Rydberg blockade on a 9-site fragment of the simple cubic lattice, at detuning Δ = 3

Among 9 atoms, the blockaded pairs are 1–2, 2–3, 2–4, 2–6, 3–5, 3–7, 4–5, 4–8, 5–9, 6–7, 6–8, 7–9, 8–9. No such pair may be doubly excited. In units of half the Rabi frequency, H = −Σ σˣᵢ − Δk on the allowed configurations, where k counts excited atoms and Δ = 3. Bound the lowest energy E₀.

Bounds, including those on Hψ/ψ, ⟨k⟩ and the cliques' levels, are rounded outwards (lower ones down, upper ones up). Widths come from the printed bounds.

Keeping the blockade only inside the cliques {1,2}, {3,7}, {4,8}, {5,9}, {6} enlarges the space, which can only lower the energy. Each clique is then a superatom whose drive grows as √size, with lowest level −(3 + √(9 + 4×2))/2 > −3.562 and −(3 + √(9 + 4×1))/2 > −3.303, so E₀ ≥ −4×3.562 − 3.303 = −17.551.

Off-diagonal elements are ≤ 0, so E₀ ≥ min Hψ/ψ for any ψ > 0 (Barta). The N(k) configurations with k excitations leave at most F(k) atoms free to be excited. Take ψ = 1.95ᵏ. Then Hψ/ψ (last column) is lowest for an excited set that leaves the most free:
k | N | such a set | its free atoms | F | −k/1.95 − 3k − 1.95F ≥
0 | 1 | {} | {1…9} | 9 | −17.55
1 | 9 | {1} | {3…9} | 7 | −17.17
2 | 23 | {1,3} | {4,6,8,9} | 4 | −14.83
3 | 20 | {1,3,4} | {6,9} | 2 | −14.44
4 | 7 | {1,3,4,6} | {9} | 1 | −16.01
5 | 1 | {1,3,4,6,9} | {} | 0 | −17.57
So this ψ gives E₀ ≥ −17.57. From above, ψ = 4.5ᵏ weights the rows by N×20.25ᵏ, mostly k = 3 (3.5%), k = 4 (24.7%) and k = 5 (71.6%). The unrounded weights give ⟨k⟩ ≥ 4.676, so E₀ ≤ −(3 + 2/4.5)⟨k⟩ ≤ −16.10.

Now let ψ be any function of k. Barta gives E₀ ≥ −16.54 if every ratio r(k) = ψ(k+1)/ψ(k) has F(k)r(k) ≤ 16.54 − 3k − k/r(k−1). Rounding each down:
  r(0) = 16.54/9 → 1.837
  r(1) = (16.54 − 3 − 1/1.837)/7 → 1.856
  r(2) = (16.54 − 6 − 2/1.856)/4 → 2.365
  r(3) = (16.54 − 9 − 3/2.365)/2 → 3.135
  r(4) = (16.54 − 12 − 4/3.135)/1 → 3.264
and finally 16.54 − 15 − 5/3.264 ≈ 0.0081 ≥ 0. This is a tridiagonal eigenproblem with squared off-diagonals (k+1)F(k) = 9, 14, 12, 8, 5. Rayleigh's upper bound replaces F(k) by its mean (k+1)N(k+1)/N(k), giving 9, 2²×23/9 ≈ 10.2, 3²×20/23 ≈ 7.83, 4²×7/20 ≈ 5.60, 5²×1/7 ≈ 3.57.

Or each excited atom brings its own factor:
atoms | neighbours | factor | true occupation ≈
1 | 1: {2} | 2.71 | 0.92
3, 4, 6 | 3: {2,5,7} | 2.71 | 0.92
5, 7, 8 | 5: {3,4,9} | 0.83 | <0.0001
9 | 9: {5,7,8} | 2.71 | 0.92
2 | 2: {1,3,4,6} | 0.83 | <0.0001
Of the 61 configurations, none is worse than the first of these three:
  none excited, all free: −5×2.71 − 4×0.83 ≥ −16.870
  {1,3,4,6,9} excited, none free: −15 − 5/2.71 ≥ −16.846
  {2,5,7,8} excited, none free: −12 − 4/0.83 ≥ −16.820
So E₀ ≥ −16.870, against −17.57 with one factor.

Barta's and Rayleigh's bounds, each optimized separately, with parameters counted after symmetry and widths relative to the 1.514147 that driving provably gains below −15:
  ψ(k), from the two tridiagonal eigenvalues (5 parameters): [−16.5348, −16.1102], 28%
  a factor per excited atom (5 parameters): [−16.8459, −16.5141], 22%
  × a function of k (9 parameters): [−16.5195, −16.5141], 0.36%
  × a factor per free atom (13 parameters): [−16.51453, −16.51414], 0.026%
  × second-neighbour pair factors (18 parameters): [−16.514187, −16.514147], 0.0026%
  eigenvector (all 61 configurations): [−16.514148, −16.514147]

Eigenvectors also give E₀ ≥ −15.3764 at Δ = 2.75 and −17.6654 at 3.25. By concavity in Δ, the ground state's ⟨k⟩ lies between 4(16.514147 − 15.3764) = 4.550988 and 4(17.6654 − 16.514147) = 4.605012. So a measurement finds the one maximum independent set with probability ≥ ⟨k⟩ − 4 ≥ 0.550988 (numerically 0.64).